The Ising ferromagnet in a field on a three-dimensional net with coordination 4 and 5, from its Lee–Yang zeros

The infinite net has sites A to E in each cell (r₁,r₂,r₃). The bonds are A–A(0,0,1), A–B(−1,0,0), A–C, A–E(0,−1,0), B–B(0,0,1), B–C, B–D, C–C(0,0,1), C–E, D–D(0,0,1), D–E, E–E(0,0,1) and their translates, where a bare letter means cell 0. Relative to all spins up, each bond of unlike spins has weight u = e^(−2βJ) = 2/3, and each down spin z = e^(−2βh) = 1/3. Bound p = lim (ln Z)/N per site.

Bounds, including that on the zeros' angle, are rounded outwards (lower ones down, upper ones up). Gaps come from the printed numbers.

By Lee and Yang all zeros lie at z = e^(iθ), so p is the mean of g(x) = ½ ln(4/9 + (1/3)x) over x = 2 − 2cos θ in [0, 4], and g's derivatives alternate in sign. The cluster expansion p = Σ bₖzᵏ gives cₖ = ⟨cos kθ⟩ = −k bₖ, and then ⟨x⟩ = 2 − 2c₁, ⟨x²⟩ = 6 − 8c₁ + 2c₂, and so on.

A cell has one site of coordination 4 and four sites of coordination 5, twelve bonds, no triangles and eight four-rings. Expanding the density of down spins on Weitz's tree of self-avoiding walks gives, per cell of five sites:
5b₁ = u⁴ + 4u⁵, so c₁ = −176/1215
5b₂ = u⁶ + 2u⁷ + (15/2)u⁸ − 2u⁹ − 11u¹⁰, so c₂ ≈ −0.1019
5b₃ = u⁸ + 4u⁹ + 5u¹⁰ + 22u¹¹ − (50/3)u¹² − 76u¹³ + 11u¹⁴ + (154/3)u¹⁵, so c₃ ≈ −0.07204
5b₄ = 3u¹⁰ + 7u¹¹ + (27/2)u¹² + 14u¹³ + 62u¹⁴ − 120u¹⁵ − (1765/4)u¹⁶ + 174u¹⁷ + 659u¹⁸ − 75u¹⁹ − (595/2)u²⁰, so c₄ ≈ −0.05977
5b₅ = 5u¹² + 26u¹³ + 24u¹⁴ + 36u¹⁵ + 35u¹⁶ + 74u¹⁷ − 783u¹⁸ − 2210u¹⁹ + (9511/5)u²⁰ + 5826u²¹ − 1753u²² − 5694u²³ + 570u²⁴ + (9714/5)u²⁵, so c₅ ≈ −0.04743
5b₆ = 2u¹³ + 16u¹⁴ + 49u¹⁵ + (235/2)u¹⁶ + 28u¹⁷ + (106/3)u¹⁸ − 71u¹⁹ − (1649/2)u²⁰ − (13192/3)u²¹ − 8756u²² + 17001u²³ + 41605u²⁴ − 25578u²⁵ − 68269u²⁶ + (52729/3)u²⁷ + (99521/2)u²⁸ − 4610u²⁹ − (41057/3)u³⁰, so c₆ ≈ −0.03975
The next cₖ are about −0.0316, −0.0249, −0.0181.

For k = 0, 1, …, the moments mₖ = ⟨xᵏ⟩ begin 1, 2782/1215, 2053454/295245, then about 23.2672, 81.5516, 293.771. The means of (4 − x)xᵏ begin 2078/1215, 130130/59049, then about 4.55316, 11.5171, 32.4354. These means, and the rules and series below, use the unrounded cₖ.

A Gauss, Radau or Lobatto rule replaces the spectrum by a few weighted nodes with the same moments up to order K, fixing none, one or both ends of x's range as nodes. The others are the roots of a polynomial that is orthogonal under the weight which vanishes at those ends. The rule integrates a Hermite interpolant of g, whose remainder has one sign, so rules with a node at 0 give lower bounds and the others upper bounds.
K = 1: Lobatto gives 0.4276 g(0) + 0.5724 g(4) ≈ −0.1734 + 0.1647, so p ≥ −0.009.
   Gauss gives g(2.290), so p ≤ 0.095.
K = 2: Radau gives 0.2462 g(0) + 0.7538 g(3.038) ≈ −0.100 + 0.142, so p ≥ 0.042.
   Radau gives 0.6308 g(1.289) + 0.3692 g(4) ≈ −0.042 + 0.106, so p ≤ 0.064.
K = 3: Lobatto gives 0.1609 g(0) + 0.55154 g(2.0661) + 0.28754 g(4) ≈ −0.06524 + 0.03447 + 0.08272, so p ≥ 0.0519.
   Gauss, from the roots of x² − 4.28781x + 2.86277, gives 0.44463 g(0.82726) + 0.55537 g(3.4606) ≈ −0.0730 + 0.1302, so p ≤ 0.0572.
K = 4: Radau, from the roots of x² − 5.08054x + 5.27070, gives 0.11247 g(0) + 0.4276 g(1.453) + 0.45993 g(3.6276) ≈ −0.04560 − 0.01580 + 0.11567, so p ≥ 0.0542.
   Radau, from the roots of x² − 3.297404x + 1.586596, gives 0.335183 g(0.58492) + 0.439304 g(2.7125) + 0.225513 g(4) ≈ −0.0749 + 0.0657 + 0.0649, so p ≤ 0.0557.

Gaps are relative to the last row's midpoint, p ≈ 0.0551.
K | p ≥ | p ≤ | gap/p
5 | 0.05485 | 0.05522 | 0.67%
6 | 0.05500 | 0.05512 | 0.22%
7 | 0.055052 | 0.055082 | 0.054%
8 | 0.0550649 | 0.0550735 | 0.016%
9 | 0.0550685 | 0.0550711 | 0.0047%
These rules and 9 exact moments took 5 s. Up to K = 1 the lower rules don't beat the trivial p ≥ 0. The cluster expansion begins with about 0.04829 + 0.005660 + 0.0008894 + 0.0001845 ≈ 0.05502. Over a range of z, K = 8 gives:
z | p ≥ | p ≤
1/10 | 0.015020 | 0.015021
1/4 | 0.039842 | 0.039843
1/3 | 0.055064 | 0.055074
1/2 | 0.08937 | 0.08966
3/4 | 0.1507 | 0.1588
9/10 | 0.181 | 0.218

The magnetization is M = ⟨(8/9)/(4/9 + (1/3)x)⟩. That function's derivatives have the opposite signs, so the K = 9 rules swap sides and give 0.873419 ≤ M ≤ 0.873469. The lowest node of the upper rule for p, x = 0.214, proves that zeros come within 0.467 radians of z = 1.